A two-dimensional donor in a disc with a magnetic field: local-energy bounds

In effective atomic units, H = ½(−i∇ + A)² − 1/r acts in the 2D continuum region r < 5, with ψ = 0 at r = 5. The vector potential A_φ = 0.125r describes a uniform field B = 0.25. States go as e^(imφ). Bound E, the lowest level with m = −1, from both sides. Levels are counted within that sector.

Bounds, including intermediate ones, are rounded outwards (lower ones down, upper ones up). Gaps and shortfalls come from the printed numbers.

Here ½(m/r + A_φ)² = 0.5/r² − 0.125 + 0.0078125r². The terms −0.125 + 0.0078125r² are at least −0.125. Removing the wall at r = 5 lowers every level, to the Coulomb level n = 1 + 1/2 = 3/2, so E ≥ −1²/(2·1.5²) − 0.125 ≥ −0.3473. A share 0.87 of the kinetic energy holds −1/r above its level n = 3/2, −(2/9)/0.87. The other 0.13 sees the empty cavity, whose lowest level exceeds 0.2936, so E ≥ 0.13·0.2936 − (2/9)/0.87 − 0.125 ≥ −0.3423. The tangent 1/r ≤ (15/32)/r² + 8/15 turns the empty cavity's Bessel order 1 into 1/4. That function's first positive zero exceeds 2.78, so E ≥ 2.78²/50 − 8/15 − 0.125 ≥ −0.5038.

Put r = 5x and write the radial function as r f(x). On 0 < x < 1,
  Hf = [−64x f″ − 192f′ − (640 + 400x − 625x³)f]/(3200x).
The boundary condition is f(1) = 0. If f > 0 inside, E lies between the extremes of the local energy e = Hf/f (Barta). For e to stay finite, f needs f′(0) = −(10/3)f(0) (the cusp) and f″(1) = −3f′(1).

For f = a₀ + a₁x + a₂x² + a₃x³ that means 10a₀ + 3a₁ = 0, a₀ + a₁ + a₂ + a₃ = 0 and 3a₁ + 8a₂ + 15a₃ = 0, so f = 21 − 70x + 75x² − 26x³ = (1 − x)(21 − 49x + 26x²). It has a zero between 0 and 3/4, since f(3/4) = −9/32, and gives no bound.

Degree 4 allows:
  f = (1 − x)(24 − 56x + 49x² − 15x³) = 24 − 80x + 105x² − 64x³ + 15x⁴,
  f′ = −80 + 210x − 192x² + 60x³,
  f″ = 210 − 384x + 180x²,
  3200x·Hf = −12160x + 26240x² − 9080x³ − 34000x⁴ + 59625x⁵ − 40000x⁶ + 9375x⁷,
  e = (−2432 + 2816x + 1000x² − 5800x³ + 6125x⁴ − 1875x⁵)/(15360 − 35840x + 31360x² − 9600x³).
Expand both polynomials in x^j(1 − x)^(5 − j):
j | numerator | denominator | ratio
0 | −2432 | 15360 | −0.158
1 | −9344 | 40960 | −0.228
2 | −12056 | 41600 | −0.290
3 | −10224 | 23040 | −0.444
4 | −3371 | 8320 | −0.405
5 | −166 | 1280 | −0.130
The denominators are positive, so f has no other zero and e is a weighted mean of the ratios. Rows 3 and 5, rounded outwards, prove −0.444 ≤ E ≤ −0.129. Subdivision sharpens that to −0.345 ≤ E ≤ −0.129, with e least near x = 0.73.

Degree 5 does better:
  f = (1 − x)(39 − 91x + 94x² − 49x³ + 11x⁴) = 39 − 130x + 185x² − 143x³ + 60x⁴ − 11x⁵,
  f′ = −130 + 370x − 429x² + 240x³ − 55x⁴,
  f″ = 370 − 858x + 720x² − 220x³,
  3200x·Hf = −27120x + 70880x² − 50265x³ − 37810x⁴ + 98665x⁵ − 84975x⁶ + 37500x⁷ − 6875x⁸,
  e = (−5424 + 8752x − 1301x² − 8863x³ + 10870x⁴ − 6125x⁵ + 1375x⁶)/(24960 − 58240x + 60160x² − 31360x³ + 7040x⁴).
Expand both polynomials in x^j(1 − x)^(6 − j):
j | numerator | denominator | ratio
0 | −5424 | 24960 | −0.2173
1 | −23792 | 91520 | −0.2600
2 | −38901 | 143360 | −0.2714
3 | −35027 | 126080 | −0.2778
4 | −17365 | 65920 | −0.2634
5 | −4962 | 19200 | −0.2584
6 | −716 | 2560 | −0.2797
Rows 6 and 0 prove −0.2797 ≤ E ≤ −0.2173.

The next level in the sector is Δ ≈ 0.637 higher. Polynomials fitted to flatten e about a numerical solution's energy, checked exactly, give:
degree | lower | upper | gap/Δ | seconds
5 | −0.275 | −0.234 | 0.064 | 0.007
7 | −0.2602 | −0.2585 | 0.0027 | 0.01
9 | −0.259380 | −0.259353 | 4.2e-5 | 0.01
11 | −0.25936672 | −0.25936615 | 8.9e-7 | 0.02

At E ≈ −0.2594 the eigenfunction's series begins 1 − 3.33x + 5.01x² − 4.83x³ + 3.82x⁴ − 2.95x⁵, and f/39 begins 1 − 3.33x + 4.74x² − 3.67x³ + 1.54x⁴ − 0.282x⁵. The printed f of degree 5 has ⟨r⟩ ≈ 2.114, against 2.135 for the eigenfunction (both uncertified). Its bounds are 0.098 Δ apart, while its mean energy is only 1.7e-4 Δ above E (from unrounded values). The comparison bounds fall short of the best upper bound by 0.14 Δ (free atom), 0.13 Δ (shared kinetic energy) and 0.38 Δ (inverse-square tangent).

The sector's lowest level of H + gr² is concave in g, with slope ⟨r²⟩. Local-energy bounds put it above −0.254101 at g = 0.001, above −0.264683 at g = −0.001 and below −0.259366 at g = 0. The two chords give 5.265 ≤ ⟨r²⟩ ≤ 5.317.